4-state Potts model on the hcp lattice, with J₁, J₁′, J₂, J₃ and J₄

The infinite hcp lattice consists of the integer points (x, y, z) with x − y ≡ 0 mod 3 for even z and x − y ≡ 1 mod 3 for odd z, with metric R² = x² + xy + y² + 2z². Each site has one of 4 colours s, and H = Σ J δ(sᵢ, sⱼ), counting each pair once, with couplings labelled by symmetry class.

class | R² | example | pairs per site
1 | 3 | (0,0,0) to (1,1,0), Δz = 0 | 3
1′ | 3 | (0,0,0) to (1,0,1), Δz = ±1 | 3
2 | 6 | (0,0,0) to (0,2,1) | 3
3 | 8 | (0,0,0) to (0,0,2) | 1
4 | 9 | (0,0,0) to (2,1,1), Δz = ±1 | 6

Bound the ground-state energy per site, E₀, for (J₁, J₁′, J₂, J₃, J₄) = (12, 8, 5, −4, −2), (8, 3, 2, −2, 1) and (4, −4, −1, 3, 1).

With spatial averages P = ⟨δ(sᵢ, sⱼ)⟩, the energy per site is E = 3J₁P₁ + 3J₁′P₁′ + 3J₂P₂ + J₃P₃ + 6J₄P₄. An inequality that holds in every state of a small cluster can be averaged over all the cluster's symmetry images. That makes it a linear constraint on these moments in any configuration, periodic or not. Below, a, b, c, … are the values on a cluster's sites, in order, and brackets give the classes of their pairs. Each step adds a constraint that the last optimum violates, and minimizes E again. The steps were picked from a wider search, with the final certificate known.

For (12, 8, 5, −4, −2), E = 36P₁ + 24P₁′ + 15P₂ − 4P₃ − 12P₄. Term by term, E ≥ −16 at the moments (P₁, P₁′, P₂, P₃, P₄) = (0, 0, 0, 1, 1).
On the triangle a (0,0,0), b (−1,2,0), c (2,1,1) [ab in class 1; ac, bc in 4], weights 1, 1, −1 give ⟨Σ N²⟩ = 3 + 2P₁ − 4P₄ ≥ 1, or L₁ = 1 + P₁ − 2P₄ ≥ 0. Here N is the total weight of the sites of one colour, and 4 integers with a given sum have the least Σ N² when as equal as possible. It was −1 at the last optimum; now linear programming gives E ≥ −10 at (0, 0, 0, 1, 1/2).
On the 5-site cluster a (0,0,0), b (1,1,0), c (−1,2,0), d (1,0,1), e (0,2,1) [ab, ac, bc, de in 1; ad, bd, be, ce in 1′; ae, cd in 2], unit weights give ⟨Σ N²⟩ = 5 + 8P₁ + 8P₁′ + 4P₂ ≥ 4+1+1+1, or L₂ = −1 + 4P₁ + 4P₁′ + 2P₂ ≥ 0. It was −1; now E ≥ −4 at (0, 1/4, 0, 1, 1/2).
On the tetrahedron a (0,0,0), b (1,1,0), c (−1,2,0), d (0,−1,1) [ab, ac, bc in 1; ad in 1′; bd, cd in 4], weights 1, 1, 1, −1 give ⟨Σ N²⟩ = 4 + 6P₁ − 2P₁′ − 4P₄ ≥ 1+1, or L₃ = 1 + 3P₁ − P₁′ − 2P₄ ≥ 0. It was −1/4; now E ≥ −7/2 at (1/12, 1/6, 0, 1, 13/24).
On the regular octahedron a (0,0,0), b (1,1,0), c (−1,2,0), d (1,0,1), e (−1,1,1), f (0,2,1) [ab, ac, bc, de, df, ef in 1; ad, ae, bd, bf, ce, cf in 1′; af, be, cd in 2], unit weights give ⟨Σ N²⟩ = 6 + 12P₁ + 12P₁′ + 6P₂ ≥ 4+4+1+1, or L₄ = −2 + 6P₁ + 6P₁′ + 3P₂ ≥ 0. It was −1/2; now E ≥ −4/3 at (1/9, 2/9, 0, 1, 5/9).
The certificate is E + 4/3 = 4L₁ + 2L₃ + (13/3)L₄ + 2P₂ + 4(1 − P₃), in which no term is negative. From above, a search of periodic cells suggests colour 1 where 4x − y ≡ 0, 7 mod 18; colour 2 for 9, 16; colour 3 for 3, 4, 10, 15; otherwise colour 4 (12-site cell). Per cell 4 of 36, 8 of 36, 0 of 36, 12 of 12 and 40 of 72 pairs are alike, which matches the optimum, so E₀ = −4/3.
Relative to the ordering energy (a uniformly random configuration’s energy minus this one’s), 59/4 + 4/3 = 193/12, the gap went 91%, 54%, 17%, 13%, 0, and dropping one constraint reopens it to 17% (L₁), 4.1% (L₃) or 13% (L₄). For general couplings the multipliers are J₁′ − J₁ − 4J₄ on L₁, J₁ − J₁′ + J₄ on L₃, (J₁ + 2J₁′ + J₄)/6 on L₄, (6J₂ − J₁ − 2J₁′ − J₄)/2 on P₂ and −J₃ on (1 − P₃). Varying J₄ alone, the proof holds for −4 ≤ J₄ ≤ −1. Above −1 the structure is beaten by colour 1 at (0,0,0), (1,3,1); colour 2 at (3,0,0), (0,2,1); colour 3 at (0,3,0), (1,0,1); otherwise colour 4, with periods (0,0,2), (2,2,0), (−2,4,0) (8-site cell), with moments (0, 1/3, 0, 1, 1/3).

For (8, 3, 2, −2, 1), E = 24P₁ + 9P₁′ + 6P₂ − 2P₃ + 6P₄. With L₁ to L₄, E ≥ 1 at (0, 1/3, 0, 1, 0).
On a (2,−1,0), b (0,0,0), c (1,1,0), d (2,1,1), e (0,2,1) [ab, ac, bc, de in 1; cd, ce in 1′; ad, be in 2; ae, bd in 4], unit weights give ⟨Σ N²⟩ = 5 + 8P₁ + 4P₁′ + 4P₂ + 4P₄ ≥ 4+1+1+1, or L₅ = −1 + 4P₁ + 2P₁′ + 2P₂ + 2P₄ ≥ 0. It was −1/3; now E ≥ 3/2 at (0, 1/6, 1/3, 1, 0).
On a (0,0,0), b (1,1,0), c (−1,2,0), d (1,0,1), e (2,1,1), f (0,2,1) [ab, ac, bc, de, df, ef in 1; ad, bd, be, bf, cf in 1′; af, cd in 2; ae, ce in 4], unit weights give ⟨Σ N²⟩ = 6 + 12P₁ + 10P₁′ + 4P₂ + 4P₄ ≥ 4+4+1+1, or L₆ = −2 + 6P₁ + 5P₁′ + 2P₂ + 2P₄ ≥ 0. It was −1/2; now E ≥ 2 at (0, 1/3, 0, 1, 1/6).
The certificate is E − 2 = 2L₅ + L₆ + 10P₁ + 2(1 − P₃). Take colour 1 where x + y + 4z ≡ 0, 3 mod 8; colour 2 for 4, 7; colour 3 for 1, 6; otherwise colour 4 (16-site cell). Per cell 0 of 48, 16 of 48, 0 of 48, 16 of 16 and 16 of 96 pairs are alike, which matches the optimum, so E₀ = 2.
Relative to the ordering energy, 43/4 − 2 = 35/4, the gap went 11%, 5.7%, 0, and dropping one constraint reopens it to 4.6% (L₅) or 5.7% (L₆). The simpler choice of colour 1 where y ≡ 0 mod 4; colour 2 for 1; colour 3 for 3; otherwise colour 4 (8-site cell) has moments (0, 1/3, 1/3, 1, 0), so the certificate's nonzero terms are L₅ = 1/3 and L₆ = 1/3, and it lies 2·(1/3) + 1/3 = 1 above the lower bound.

For (4, −4, −1, 3, 1), E = 12P₁ − 12P₁′ − 3P₂ + 3P₃ + 6P₄. With L₁ to L₆, E ≥ −15 at (0, 1, 1, 0, 0).
On (0,0,0), (1,1,0), (1,0,1) [ab in 1; ac, bc in 1′], weights 1, 1, −1 give ⟨Σ N²⟩ = 3 + 2P₁ − 4P₁′ ≥ 1, or L₇ = 1 + P₁ − 2P₁′ ≥ 0. It was −1; now E ≥ −9 at (0, 1/2, 1, 0, 0).
On (0,0,0), (1,1,0), (0,2,1) [ab in 1; bc in 1′; ac in 2], weights 1, 1, −1 give ⟨Σ N²⟩ = 3 + 2P₁ − 2P₁′ − 2P₂ ≥ 1, or L₈ = 1 + P₁ − P₁′ − P₂ ≥ 0. It was −1/2; now E ≥ −15/2 at (0, 1/2, 1/2, 0, 0).
On the regular tetrahedron a (2,−1,0), b (0,0,0), c (1,1,0), d (1,0,1) [ab, ac, bc in 1; ad, bd, cd in 1′], weights 1, 1, 1, −1 give ⟨Σ N²⟩ = 4 + 6P₁ − 6P₁′ ≥ 1+1, or L₉ = 1 + 3P₁ − 3P₁′ ≥ 0. It was −1/2; now E ≥ −6 at (0, 1/3, 2/3, 0, 0).
On the tetrahedron a (0,0,0), b (2,1,1), c (0,2,1), d (0,0,2) [bc in 1; ac, cd in 2; ad in 3; ab, bd in 4], weights 1, 1, −1, 1 give ⟨Σ N²⟩ = 4 − 2P₁ − 4P₂ + 2P₃ + 4P₄ ≥ 1+1, or L₁₀ = 1 − P₁ − 2P₂ + P₃ + 2P₄ ≥ 0. It was −1/3; now E ≥ −11/2 at (0, 1/3, 1/2, 0, 0).
On the tetrahedron a (0,0,0), b (1,1,0), c (−1,2,0), d (1,0,1) [ab, ac, bc in 1; ad, bd in 1′; cd in 2], weights 1, 1, 1, −1 give ⟨Σ N²⟩ = 4 + 6P₁ − 4P₁′ − 2P₂ ≥ 1+1, or L₁₁ = 1 + 3P₁ − 2P₁′ − P₂ ≥ 0. It was −1/6; now E ≥ −16/3 at (1/9, 4/9, 4/9, 0, 0).
On the triangular bipyramid a (1,0,−1), b (2,−1,0), c (0,0,0), d (1,1,0), e (1,0,1) [bc, bd, cd in 1; ab, ac, ad, be, ce, de in 1′; ae in 3], weights −1, 1, 1, 1, −1 give ⟨Σ N²⟩ = 5 + 6P₁ − 12P₁′ + 2P₃ ≥ 1, or L₁₂ = 2 + 3P₁ − 6P₁′ + P₃ ≥ 0. It was −1/3; now E ≥ −5 at (0, 1/3, 1/3, 0, 0).
On a (1,0,−1), b (1,1,0), c (2,2,0), d (0,3,0), e (1,0,1) [bc, bd, cd in 1; ab, be in 1′; ae in 3; ac, ad, ce, de in 4], unit weights give ⟨Σ N²⟩ = 5 + 6P₁ + 4P₁′ + 2P₃ + 8P₄ ≥ 4+1+1+1, or L₁₃ = −1 + 3P₁ + 2P₁′ + P₃ + 4P₄ ≥ 0. It was −1/3; now E ≥ −99/20 at (3/40, 3/8, 19/40, 1/40, 0).
On the tetrahedron a (0,0,0), b (0,3,0), c (1,0,1), d (−1,1,1) [cd in 1; ac, ad in 1′; bc, bd in 4; ab in a further class 4′, with R² = 9], weights −1, 1, 1, 1 give ⟨Σ N²⟩ = 4 + 2P₁ − 4P₁′ + 4P₄ − 2P₄′ ≥ 1+1, or 1 + P₁ − 2P₁′ + 2P₄ − P₄′ ≥ 0. On a (1,0,−1), b (2,−1,0), c (0,0,0), d (3,0,0), e (1,1,0), f (1,0,1) [bc, bd, be, ce, de in 1; ab, ac, ae, bf, cf, ef in 1′; ad, df in 2; af in 3; cd in 4′], weights −1, 1, 1, 1, 1, −1 give ⟨Σ N²⟩ = 6 + 10P₁ − 12P₁′ − 4P₂ + 2P₃ + 2P₄′ ≥ 1+1, or 2 + 5P₁ − 6P₁′ − 2P₂ + P₃ + P₄′ ≥ 0. Adding these two cancels P₄′ and leaves L₁₄ = 3 + 6P₁ − 8P₁′ − 2P₂ + P₃ + 2P₄ ≥ 0. It was −19/40; now E ≥ −17/4 at (0, 1/3, 1/4, 0, 1/12).
The certificate is E + 17/4 = (1/4)L₁₂ + (3/4)L₁₃ + (3/2)L₁₄ + (1/2)P₃. Take colour 1 where 2x − z ≡ 0, 1 mod 9; colour 2 for 3, 4; colour 3 for 6, 7; otherwise colour 4 (18-site cell). Per cell 0 of 54, 18 of 54, 12 of 54, 0 of 18 and 18 of 108 pairs are alike, and the moments are (0, 1/3, 2/9, 0, 1/6), so −17/4 ≤ E₀ ≤ −11/3. The gap, (3/4)·(1/3) + (3/2)·(2/9) = 7/12, comes from L₁₃ = 1/3 and L₁₄ = 2/9. The search did not close it.
Relative to the ordering energy, 3/2 + 11/3 = 31/6, the gap went 219%, 103%, 74%, 45%, 35%, 32%, 26%, 25%, 11%, and dropping one constraint widens it to 12% (L₁₂), 16% (L₁₃) or 25% (L₁₄). The simpler choice of colour 1 where 2x − z ≡ 0, 1 mod 8; colour 2 for 2, 3; colour 3 for 6, 7; otherwise colour 4 (8-site cell) has moments (0, 1/3, 1/6, 0, 1/6), so the certificate's nonzero terms are L₁₃ = 1/3 and L₁₄ = 1/3, and it lies (3/4)·(1/3) + (3/2)·(1/3) = 3/4 above the lower bound.

The searches whose results were kept took 6 s.